The anatomy of a DQG certificate for CuF₄⁻, (10e, 7o)

The model geometry is planar D4h, with these bond lengths in Å: each Cu–F 1.73. H is the Coulomb Hamiltonian of 10 electrons in the 7 natural orbitals of a ¹Ag CASSCF/cc-pVDZ solution, with 28 inner orbitals (8 ag, 1 b₁g, 1 b₂g, 2 b₃g, 6 b₁u, 6 b₂u, 4 b₃u) kept full. This finite model is defined by its integrals in double precision, and its lower bounds say nothing about the continuum.

Orbitals (D2h labels; main atomic weights; outer means beyond the valence shells):
1 (b₃g), 2 (b₁g), 3 (b₂g), 4 (ag): Cu 3d
5 (ag): σ(Cu–F); F 2p 62%, Cu 3d 38%
6 (ag): σ*(Cu–F); Cu 3d 59%, F 2p 36%
7 (ag): outer Cu d

The determinant Φ with occupations |2222200⟩ lies at −2036.7732 hartree. E is H's lowest singlet eigenvalue, in millihartree (mEh) from there, and −E will be called the correlation energy. Which spin and symmetry blocks of the D, Q and G conditions carry the lower bound, and which squares hold its slack?

Energy bounds are rounded outwards (lower ones down, upper ones up). The gaps and percentages that follow come from the printed numbers, except the channels' shares in Φ and Ψ, which are rounded to add up to 100%.

⟨H⟩ is linear in the one- and two-electron density matrices (the moments), so its minimum under conditions that every state obeys is a lower bound, here certified in interval arithmetic. The minimizing moments are called the optimum. With annihilators a, occupations n = a†a and their total N, ⟨B†B⟩ ≥ 0 for any linear combination B of monomials aa (D), a†a† (Q) or a†a (G). For aaa (T1) or a†aa (T2), the three-electron terms cancel in ⟨B†B + BB†⟩ ≥ 0. T2′ is ⟨B†B + CC†⟩ ≥ 0, where C is of type a†aa and B adds single annihilators to it. The moments are spin-invariant, and obey the sum rules ⟨X(N − 10)⟩ = ⟨XS_z⟩ = 0 for X = 1 or a†a. So the 10 electrons form 15 singlet and 30 triplet pairs, and the 4 holes 3 and 3. The singlet operators are P(p,q) = (a_p↑a_q↓ + a_q↑a_p↓)/√2, P(p,p) = a_p↑a_p↓ and C(p,q) = (a†_p↑a_q↑ + a†_p↓a_q↓)/√2, and the triplets are represented by R(p,q) = a_p↑a_q↑ and M(p,q) = a†_p↑a_q↓. Each condition thus splits into a singlet and a triplet channel, which are matrices with a row for each operator.

Full CI (61 ¹Ag functions) gives a state Ψ with the leading weights |2222200⟩ 0.947, |2222020⟩ 0.028, |2221111⟩ 0.0074, |2220220⟩ 0.0057, |2202220⟩ 0.0040, |2022220⟩ 0.0040 and occupations 1.999, 1.992, 1.992, 1.975, 1.935, 0.093, 0.014. Ψ proves E ≤ −69.7388 and is numerically exact, so a lower bound's gap to that is its own slack. DQG gives E ≥ −71.81 in 0.2 s, a gap of 2.0712 mEh, or 3.0% of the correlation energy.

The multipliers found write H − L = Σ w B†B, with L the bound and w ≥ 0 in mEh, up to the sum rules and the spin average. So in Φ the squares add up to −L = 71.81 mEh. These are the largest, with the leading terms of each normalized B (all such details are uncertified).
block | terms of B that annihilate Φ | its other terms | w | ⟨B†B⟩ in Φ | product
G singlet Ag | 0.91 C(4,7) + 0.34 C(5,6) + … | 0.14 C(6,5) − 0.12 C(5,5) + 0.08 C(7,4) + 0.05 C(2,2) + 0.05 C(3,3) + … | 1500 | 0.026 | 39.0
Q singlet Ag | 0.49 P†(4,4) + 0.45 P†(5,5) + 0.44 P†(2,2) + … | 0.18 P†(6,6) + 0.04 P†(7,7) | 446 | 0.034 | 15.2
G singlet Ag | 0.92 C(5,6) − 0.37 C(4,7) + … | 0.13 C(6,5) + 0.05 C(7,4) + … | 313 | 0.020 | 6.26
G triplet Ag | 0.98 M(4,7) + … | −0.06 M(7,4) − 0.03 M(6,5) | 676 | 0.0046 | 3.11
That is 89% of the sum.

In Ψ they add up to the gap, and the bound would be exact if every B annihilated Ψ. These are the largest there.
block | terms of B that annihilate Φ | its other terms | w | ⟨B†B⟩ in Ψ | product
G singlet Ag | 0.92 C(5,6) − 0.37 C(4,7) + … | 0.13 C(6,5) + 0.05 C(7,4) + … | 313 | 0.0016 | 0.501
G triplet Ag | 0.80 M(6,7) + 0.51 M(5,7) + 0.31 M(5,4) + … | −0.02 M(6,4) | 561 | 0.00075 | 0.421
G singlet Ag | 0.91 C(4,7) + 0.34 C(5,6) + … | 0.14 C(6,5) − 0.12 C(5,5) + 0.08 C(7,4) + 0.05 C(2,2) + 0.05 C(3,3) + … | 1500 | 0.00024 | 0.360
G singlet Ag | 0.75 C(6,7) + 0.55 C(5,7) + 0.34 C(5,4) + … | −0.01 C(2,2) + 0.01 C(3,3) + … | 385 | 0.00055 | 0.212
That is 72% of the sum.

Each channel's share of those two sums, over all its squares before rounding, and the bound without it:
channel | rows | in Φ | in Ψ | E ≥ without it | factor on the gap
D singlet | 28 | 2% | 2% | −72.19 | ×1.18
D triplet | 21 | < 1% | < 1% | −71.81 | ×1.00
Q singlet | 28 | 26% | 12% | −96.4 | ×12.9
Q triplet | 21 | < 1% | 2% | −74.22 | ×2.16
G singlet | 49 | 63% | 56% | −200.8 | ×63.3
G triplet | 49 | 9% | 28% | −73.19 | ×1.67

Without the G singlet, the optimum violates G, for example on orbitals 4 [Cu 3d], 5 [σ(Cu–F)], 6 [σ*(Cu–F)] and 7 [outer Cu d]. Take B₁ = a†₆↑a₅↑, B₂ = a†₆↓a₅↓ and B₃ = a†₄↑a₇↑.
rounded mean of | Ψ | optimum
B₁†B₁ = n₅↑(1−n₆↑) = n₅↑ − n₅↑n₆↑ | 0.953 | 0.936
B₂†B₂ = n₅↓(1−n₆↓) = n₅↓ − n₅↓n₆↓ | 0.953 | 0.936
B₃†B₃ = (1−n₄↑)n₇↑ = n₇↑ − n₄↑n₇↑ | 0.007 | 0.056
B₁†B₂ = a†₅↑a₆↑a†₆↓a₅↓ = −a†₅↑a†₆↓a₆↑a₅↓ | 0.004 | 0.007
B₁†B₃ = a†₅↑a₆↑a†₄↑a₇↑ = −a†₄↑a†₅↑a₇↑a₆↑ | −0.038 | −0.227
B₂†B₃ = a†₅↓a₆↓a†₄↑a₇↑ = −a†₄↑a†₅↓a₇↑a₆↓ | −0.046 | −0.227
For B = B₁ + B₂ + 3B₃, the last column gives ⟨B†B⟩ = 0.936 + 0.936 + 9×0.056 + 2×0.007 − 6×0.227 − 6×0.227 = −0.334, against 1.473 in Ψ.

Without the Q singlet, the optimum violates Q, for example on orbitals 5 [σ(Cu–F)] and 6 [σ*(Cu–F)]. Take B₁ = a†₆↑a†₆↓ and B₂ = a†₅↑a†₅↓.
rounded mean of | Ψ | optimum
B₁†B₁ = (1−n₆↑)(1−n₆↓) = 1 − n₆↑ − n₆↓ + n₆↑n₆↓ | 0.950 | 0.850
B₂†B₂ = (1−n₅↑)(1−n₅↓) = 1 − n₅↑ − n₅↓ + n₅↑n₅↓ | 0.029 | −0.015
B₁†B₂ = a₆↓a₆↑a†₅↑a†₅↓ = a†₅↑a†₅↓a₆↓a₆↑ | −0.163 | −0.206
The last column's −0.015 for B₂ is already impossible, and the cross term makes it worse. For B = B₁ + 3B₂, ⟨B†B⟩ = 0.850 − 9×0.015 − 6×0.206 = −0.521, against 0.233 in Ψ.

Without the Q triplet, the optimum violates Q, for example on orbitals 1 [Cu 3d] and 6 [σ*(Cu–F)]. For B = a†₁↑a†₆↑, B†B = (1−n₁↑)(1−n₆↑) = 1 − n₁↑ − n₆↑ + n₁↑n₆↑ has the rounded mean 0.000 in Ψ, but −0.006 in that optimum.

Without the G triplet, the optimum violates G, for example on orbitals 4 [Cu 3d] and 7 [outer Cu d]. Take B₁ = a†₇↑a₄↓ and B₂ = a†₄↑a₇↓.
rounded mean of | Ψ | optimum
B₁†B₁ = n₄↓(1−n₇↑) = n₄↓ − n₄↓n₇↑ | 0.9835 | 0.9797
B₂†B₂ = (1−n₄↑)n₇↓ = n₇↓ − n₄↑n₇↓ | 0.0028 | 0.0023
B₁†B₂ = a†₄↓a₇↑a†₄↑a₇↓ = −a†₄↑a†₄↓a₇↓a₇↑ | 0.0507 | 0.0664
In the last column the cross term's size exceeds the Cauchy–Schwarz limit √(0.9797×0.0023) = 0.0475. For B = B₁ − 11B₂, ⟨B†B⟩ = 0.9797 + 121×0.0023 − 22×0.0664 = −0.2028, against 0.2069 in Ψ.

Without the D singlet, the optimum violates D, for example on orbitals 4 [Cu 3d], 6 [σ*(Cu–F)] and 7 [outer Cu d]. Take B₁ = a₄↓a₄↑, B₂ = a₆↓a₆↑ and B₃ = a₇↓a₇↑.
rounded mean of | Ψ | optimum
B₁†B₁ = n₄↑n₄↓ | 0.9835 | 0.9836
B₂†B₂ = n₆↑n₆↓ | 0.0427 | 0.0447
B₃†B₃ = n₇↑n₇↓ | 0.0027 | 0.0035
B₁†B₂ = a†₄↑a†₄↓a₆↓a₆↑ | −0.0732 | −0.0708
B₁†B₃ = a†₄↑a†₄↓a₇↓a₇↑ | −0.0507 | −0.0604
B₂†B₃ = a†₆↑a†₆↓a₇↓a₇↑ | 0.0045 | −0.0016
For B = B₁ + 2B₂ + 11B₃, the last column gives ⟨B†B⟩ = 0.9836 + 4×0.0447 + 121×0.0035 − 4×0.0708 − 22×0.0604 − 44×0.0016 = −0.0965, against 0.2708 in Ψ.

Dropping a single symmetry block of G gives these lower bounds, and factors on the gap.
symmetry | rows | singlet | triplet
Ag | 19 | −200.8 (×63.3) | −72.96 (×1.56)
B₁g | 10 | −71.86 (×1.02) | −71.86 (×1.02)
B₂g | 10 | −71.86 (×1.02) | −71.86 (×1.02)
B₃g | 10 | −71.83 (×1.01) | −71.85 (×1.02)

Adding three-index channels to DQG, one at a time:
added | rows | E ≥ | gap closed | seconds
T1 doublet | 112 | −70.522 | 62% | 0.4
T1 quartet | 35 | −71.81 | 0% | 0.2
T2′ doublet | 350 | −69.8059 | 97% | 1.3
T2′ quartet | 147 | −70.300 | 73% | 0.4
all four | 644 | −69.7973 | 97% | 1.9